The best order of 7 unequal ions in a linear harmonic trap

7 classical particles move on the x axis: 4 of kind A (charge q = 1, trap energy 0.5x²), 2 of kind B (charge q = 2, trap energy 0.5x²) and 1 of kind C (charge q = 4, trap energy 0.5x²). A pair at distance r adds qq′/r. Find the order in the ground state, and enclose its energy E₀.

Bounds, including the cost of other orders, are rounded outwards (lower ones down, upper ones up), and the closest rival's energy down and its slack up. Percentages come from the printed bounds.

Clusters first. Write each trap energy as kx²/2. The k total 7, so Lagrange's identity bounds the trap energy below by Σ_pairs kk′r²/14, and each pair can be minimized alone.
pair | number | energy | best r | minimum
AA | 6 | (1/14)r² + 1/r | 1.913 | 0.7841
AB | 8 | (1/14)r² + 2/r | 2.41 | 1.2447
AC | 4 | (1/14)r² + 4/r | 3.037 | 1.9759
BB | 1 | (1/14)r² + 4/r | 3.037 | 1.9759
BC | 2 | (1/14)r² + 8/r | 3.826 | 3.1365
So E₀ ≥ 30.81. The sum of a triple's three such pair energies has the minimum (certified as below) AAA 2.625 (×4), AAB 3.548 (×12), AAC 5.013 (×6), BAB 4.705 (×4), BAC 6.555 (×8), BBC 8.941 (×1). Each pair lies in 5 triples, and dividing the total by 5 gives E₀ ≥ 32.67. The 35 clusters of 4, divided by 10, give 34.19. The 21 clusters of 5, divided by 10, give 35.53.

In a fixed order each pair energy is convex in x′ − x, so it lies above its tangent at trial positions, a constant force qq′/r². The particles then decouple. With G the net force on one from the others, minimizing kx²/2 − Gx gives E ≥ E_trial − Σ (kx − G)²/(2k) for that whole order. Take BBAAAAC at −3.05, −1.65, −0.67, 0.02, 0.71, 1.46, 3.19. For each later particle, a row gives the distance, the pair energy and the force on that particle.
B₁ | 1.4, 2.85714, 2.0408 | 2.38, 0.84034, 0.3531 | 3.07, 0.65147, 0.2122 | 3.76, 0.53191, 0.1415 | 4.51, 0.44346, 0.0983 | 6.24, 1.28205, 0.2055
B₂ | 0.98, 2.04082, 2.0825 | 1.67, 1.1976, 0.7171 | 2.36, 0.84746, 0.3591 | 3.11, 0.64309, 0.2068 | 4.84, 1.65289, 0.3415
A₃ | 0.69, 1.44928, 2.1004 | 1.38, 0.72464, 0.5251 | 2.13, 0.46948, 0.2204 | 3.86, 1.03627, 0.2685
A₄ | 0.69, 1.44928, 2.1004 | 1.44, 0.69444, 0.4823 | 3.17, 1.26183, 0.3981
A₅ | 0.75, 1.33333, 1.7778 | 2.48, 1.6129, 0.6504
A₆ | 1.73, 2.31214, 1.3365
particle | G | kx | slack
B₁ | −3.0514 | −3.05 | 9.8×10⁻⁷
B₂ | −1.6662 | −1.65 | 0.00013
A₃ | −0.6788 | −0.67 | 3.9×10⁻⁵
A₄ | 0.0489 | 0.02 | 0.00042
A₅ | 0.6979 | 0.71 | 7.3×10⁻⁵
A₆ | 1.4491 | 1.46 | 5.9×10⁻⁵
C₇ | 3.2005 | 3.19 | 5.5×10⁻⁵
The rows' pair energies sum to 6.60637 + 6.38186 + 3.67967 + 3.40555 + 2.94623 + 2.31214, and the trap adds 12.64305. The minimum for BBAAAAC is therefore in [37.9740, 37.9749].

trial for BBAAAAC | lower | upper | gap/E₀
equal spacing 1 from −3, matched to the equilibrium | 16 | 41 | 66%
equilibrium rounded to 0.1 | 37.88 | 38.00 | 0.32%
equilibrium rounded to 0.01 | 37.97409 | 37.97487 | 0.0021%
equilibrium rounded to 0.001 | 37.974771 | 37.974803 | 8.4×10⁻⁵%
Measured from the final upper bound, the cluster bounds leave 19%, 14%, 10% and 6.4%.

The closest rival, BAAAABC, taken at −2.8, −1.59, −0.86, −0.18, 0.51, 1.49, 3.44, has the unbalanced forces 0.006, −0.019, −0.006, 0.014, −0.016, −0.004, 0.015, so it can't go below its energy less its slack, 38.234 − 0.001 = 38.233. Certifying all 54 orders (up to reflection) at their equilibria, in interval arithmetic, took 0.06 s. The table has the lowest 14 and the highest two.
rank | order | spacings | E, at least
1 | BBAAAAC | 1.40, 0.98, 0.69, 0.69, 0.75, 1.73 | 37.974799
2 | BAAAABC | 1.21, 0.73, 0.68, 0.69, 0.98, 1.95 | 38.234
3 | BABAAAC | 1.20, 0.91, 0.90, 0.69, 0.75, 1.73 | 38.596
4 | BAAABAC | 1.20, 0.73, 0.68, 0.89, 0.94, 1.74 | 38.720
5 | BAABAAC | 1.20, 0.73, 0.87, 0.88, 0.75, 1.73 | 38.832
6 | ABAAABC | 0.98, 0.97, 0.69, 0.69, 0.98, 1.95 | 39.59
7 | ABBAAAC | 0.96, 1.17, 0.89, 0.69, 0.75, 1.73 | 40.06
8 | ABAABAC | 0.98, 0.97, 0.69, 0.89, 0.93, 1.74 | 40.10
9 | ABABAAC | 0.97, 0.97, 0.88, 0.88, 0.75, 1.73 | 40.24
10 | AABAABC | 0.81, 0.88, 0.89, 0.69, 0.98, 1.95 | 40.34
11 | BAAAACB | 1.21, 0.73, 0.68, 0.70, 1.31, 1.69 | 40.63
12 | AAABABC | 0.81, 0.70, 0.85, 0.89, 0.99, 1.94 | 40.69
13 | AAAABBC | 0.82, 0.70, 0.67, 0.87, 1.20, 1.94 | 40.71
14 | AABABAC | 0.81, 0.87, 0.90, 0.90, 0.93, 1.74 | 40.87
53 | AABBCAA | 0.79, 0.84, 1.09, 1.44, 1.09, 0.79 | 47.14
54 | AABCBAA | 0.78, 0.84, 1.38, 1.38, 0.84, 0.78 | 47.74
The first equilibrium's energy is at most 37.974800. So 37.974799 ≤ E₀ ≤ 37.974800, and the ground state is BBAAAAC. Any inequivalent order costs at least 0.25 more, about 0.66% of E₀.